Building the Kantorovich potential of five electrons on 6 sites of a square lattice

A finite lattice model has five electrons, at most two per site. The sites are A (0,0), B (1,1), C (2,1), D (0,2), E (1,2), F (2,2):

  A
    B C
  D E F

The Coulomb pair energy 60/r is rounded to w = 60, 42, 30, 27, 21 at squared distances r² = 1, 2, 4, 5, 8. A pair on one site has w = 180. The mean occupations are ρ = A 1.55, B 0.9, C 0.8, D 0.65, E 0.6, F 0.5. A plan is a mixture of configurations (lists of occupied sites) with these means, and V is the least mean repulsion of any plan. No quantum state with these occupations has less.

The pair energies are
    A   B   C   D   E   F
A 180  42  27  30  27  21
B     180  60  42  60  42
C         180  27  42  60
D             180  60  30
E                 180  60
F                     180

Given any potential u on the sites, call a configuration's repulsion minus its sum of u its net energy. If c is the lowest of the 126 net energies, averaging gives V ≥ c + Σ u_i ρ_i. Start from the Fermi–Amaldi potential, 4/5 of Σ_j w_ij ρ_j, rounded: u = A 308, B 288, C 250, D 219, E 245, F 211. The lowest is ABCDF, with c = 381 − 308 − 288 − 250 − 219 − 211 = −895, so V ≥ −895 + 1331.45 = 436.45.

If every lowest configuration has at most k electrons in a set S, but ρ(S) > k, raising u on S by δ gains δ(ρ(S) − k), until a fuller configuration ties. Each step scans many sets for an S with a large gain. It lists the configurations that are lowest, then one that ties with them soonest and its present net energy.
1. S = A has ρ = 1.55 but gets 1 from ABCDF. AABCD has 2 there, at 507 − 308 − 308 − 288 − 250 − 219 = −866, so δ = 29. Now u = (337, 288, 250, 219, 245, 211), c = −924, V ≥ 452.4.
2. S = ADEF has ρ = 3.3 but gets 3 from AABCD, ABCDF. AABDF has 4 there, at 480 − 337 − 337 − 288 − 219 − 211 = −912, so δ = 12. Now u = (349, 288, 250, 231, 257, 223), c = −960, V ≥ 456.
3. S = EF has ρ = 1.1 but gets at most 1 from AABCD, AABDF, ABCDF. AABEF has 2 there, at 522 − 349 − 349 − 288 − 257 − 223 = −944, so δ = 16. Now u = (349, 288, 250, 231, 273, 239), c = −976, V ≥ 457.6.
4. S = ABCDE has ρ = 4.5 but gets 4 from AABDF, AABEF, ABCDF. AABCE has 5 there, at 534 − 349 − 349 − 288 − 250 − 273 = −975, so δ = 1. Now u = (350, 289, 251, 232, 274, 239), c = −980, V ≥ 458.1.
5. S = BDE has ρ = 2.15 but gets 2 from AABCE, AABDF, AABEF, AACDE, ABCDF. ABCDE has 3 there, at 417 − 350 − 289 − 251 − 232 − 274 = −979, so δ = 1. Now u = (350, 290, 251, 233, 275, 239), c = −982, V ≥ 458.25.

The lowest configurations can now be mixed into ρ, and such a plan attains the bound:
probability | configuration | repulsion | sum of u
0.3 | ABCDF | 42 + 27 + 30 + 21 + 60 + 42 + 42 + 27 + 60 + 30 = 381 | 1363
0.25 | AABCE | 180 + 42 + 27 + 27 + 42 + 27 + 27 + 60 + 60 + 42 = 534 | 1516
0.15 | ABCDE | 42 + 27 + 30 + 27 + 60 + 42 + 60 + 27 + 42 + 60 = 417 | 1399
0.1 | AABDF | 180 + 42 + 30 + 21 + 42 + 30 + 21 + 42 + 42 + 30 = 480 | 1462
0.1 | AABEF | 180 + 42 + 27 + 21 + 42 + 27 + 21 + 60 + 42 + 60 = 522 | 1504
0.1 | AACDE | 180 + 27 + 30 + 27 + 27 + 30 + 27 + 27 + 42 + 60 = 477 | 1459
Hence V = 0.3·381 + 0.25·534 + 0.15·417 + 0.1·480 + 0.1·522 + 0.1·477 = 458.25, which is 373.5 below the mean field, ½Σ_ij w_ij ρ_i ρ_j = 831.75. Relative to that 373.5, the gap was 5.8% initially, 1.6% after step 1, 0.17% after step 3 and 0.040% after step 4.